Sturmian bounds for H₁₀⁹⁺ as a piece of the honeycomb lattice

Nuclei 1–10, each of charge 1, are fixed in the xy plane at (0,0), (0,2), (0,4), (1,1), (1,3), (3,1), (3,3), (4,0), (4,2) and (4,4), with x in units of 0.3 and y in units of 0.3√3. An electron in ℝ³, at distances r₁, …, r₁₀ from them, has H = −½Δ − 1/r₁ − … − 1/r₁₀ in atomic units. We enclose its ground energy E.

Bounds are rounded outwards (lower ones down, upper ones up), and the ratios Mv/v up for E's lower bound and down for its upper one. Gaps and percentages of −E come from the printed bounds.

The point group D₂h makes the sites within {1,3,8,10}, {2,9} and {4–7} equivalent. The table gives the distances Rᵢⱼ, the potential of the other charges Zⱼ, and ⟨H⟩ (rounded up) in each nucleus's own 1s orbital. Distances, overlaps and matrices are shown rounded, but used unrounded.
site | to 1,3,8,10 | to 2,9 | to 4–7 | Σ Zⱼ/Rᵢⱼ | 1s energy
1 | 1.2, 2.08, 2.4 | 1.04, 1.59 | 0.6, 1.04, 1.59, 1.8 | 7.14 | −5.96
2 | 1.04 (×2), 1.59 (×2) | 1.2 | 0.6 (×2), 1.04 (×2) | 9.28 | −6.88
4 | 0.6, 1.04, 1.59, 1.8 | 0.6, 1.04 | 0.6, 1.04, 1.2 | 9.91 | −6.98
Site 4 gives E ≤ −6.98, and merging all 10 units of charge gives E ≥ −50.

In the inner product of −½Δ + k²/2, k/rᵢ = Σₙ Pᵢₙ/n, where Pᵢₙ projects on the n² Sturmians of shell n about site i (hydrogen orbitals, all with exponent k). So H ≥ −k²/2 exactly when K = Σ ZᵢPᵢₙ/n is at most k (Birman–Schwinger). Past shell N, replacing 1/n by 1/(N+1) raises K and gives a lower bound on E, while replacing it by 0 gives an upper bound. As Σₙ Pᵢₙ = 1, either leaves a finite matrix.

For N = 1, K ≤ 5 + ½Σ ZᵢPᵢ₁, and that sum's nonzero eigenvalues are those of Mᵢⱼ = S(Rᵢⱼ)Zⱼ, with the overlap S(R) = (1+kR)e^(−kR). For a positive v, the top one lies between the least and greatest (Mv)ᵢ/vᵢ (Collatz–Wielandt). At k = 5.8, S(0.6) = 0.138, S(1.04) = 0.017, S(1.2) = 0.0076, S(1.59) = 0.0010 and the rest are under 0.0005. Here are M, with its columns summed over equivalent sites, and a v:
M | 1,3,8,10 | 2,9 | 4–7 | v | Mv/v
1 | 1.008 | 0.018 | 0.156 | 1 | 1.182
2 | 0.036 | 1.008 | 0.310 | 1 | 1.354
4 | 0.156 | 0.155 | 1.163 | 1 | 1.474
So K ≤ 5 + 1.474/2 ≤ 5.8, and E ≥ −16.82.
For the upper bound, K ≥ Σ ZᵢPᵢ₁. At k = 2.85, S(0.6) = 0.490, S(1.04) = 0.205, S(1.2) = 0.145, S(1.59) = 0.060, S(1.8) = 0.036, S(2.08) = 0.019 and S(2.4) = 0.0084. Here are M, with its columns summed over equivalent sites, and a v:
M | 1,3,8,10 | 2,9 | 4–7 | v | Mv/v
1 | 1.172 | 0.265 | 0.791 | 3 | 2.931
2 | 0.530 | 1.145 | 1.390 | 5 | 2.852
4 | 0.791 | 0.695 | 1.840 | 5 | 3.009
So K reaches 2.852 ≥ 2.85, and E ≤ −4.06125.

More shells, with k tuned, give these bounds in interval arithmetic. Only functions invariant under D₂h are needed, as the ground state is positive.
N | functions | tail 10/(N+1) | lower | upper | gap/(−E) | time
1 | 3 | 5 | −16.3 | −4.2 | 121% | 30 ms
2 | 11 | 10/3 | −11.2 | −6.7 | 45% | 30 ms
3 | 27 | 5/2 | −10.3 | −8.5 | 18% | 20 ms
4 | 53 | 2 | −10.04 | −9.49 | 5.5% | 30 ms
6 | 146 | 10/7 | −9.978 | −9.911 | 0.67% | 70 ms
8 | 310 | 10/9 | −9.969 | −9.948 | 0.21% | 0.1 s
12 | 931 | 10/13 | −9.9643 | −9.9590 | 0.053% | 1.1 s
15 | 1732 | 5/8 | −9.9635 | −9.9605 | 0.030% | 7.1 s
From N = 8 to 15 the gap falls like N^−3.1. The upper bound passes site 4's −6.98 by N = 3. An uncertified Ritz calculation in 466 Gaussians gives −9.9621.

A cut only misprices the weight beyond it. Here, uncertified, are the N = 15 trial state's weights ⟨Pᵢₙ⟩ in percent, the Gaussians' ⟨1/rᵢ⟩ = −∂E/∂Zᵢ, and the same derivative of the N = 2 lower bound.
site | n=1 | 2 | 3 | 4 | 5 | n>5 | ⟨1/rᵢ⟩ | at N=2
1 | 3.0 | 14.2 | 29.9 | 29.5 | 15.1 | 8.3 | 0.871 | 1.30
2 | 20.1 | 38.7 | 29.7 | 8.9 | 1.4 | 1.2 | 1.43 | 1.75
4 | 23.5 | 36.9 | 26.9 | 9.4 | 2.1 | 1.2 | 1.48 | 1.86
So ⟨−½Δ⟩ ≈ −9.962 + 4×0.871 + 2×1.43 + 4×1.48 ≈ 2.3. Cutting only some sites from 8 shells to 2 drops the lower bound from −9.969 to −10.72 for {1,3,8,10} (7.5% of −E), −10.14 for {4–7} (1.7%) and −10.04 for {2,9} (0.71%).

Multiplying every length by t, at N = 8, with the nuclear repulsion U ≥ 43.36/t:
t | E | gap/(−E) | E + U at least
0.25 | [−25.052, −25.040] | 0.048% | 148
0.5 | [−16.445, −16.431] | 0.085% | 70.2
0.75 | [−12.370, −12.353] | 0.14% | 45.4
1 | [−9.969, −9.948] | 0.21% | 33.3
1.25 | [−8.376, −8.351] | 0.30% | 26.3
1.5 | [−7.239, −7.208] | 0.43% | 21.6
2 | [−5.719, −5.672] | 0.83% | 15.9
E rises with t (Lieb–Simon), so each row's lower bound holds out to the next, starting from −50 at t = 0. That keeps E + U above hydrogen's −0.5 for all t ≤ 2.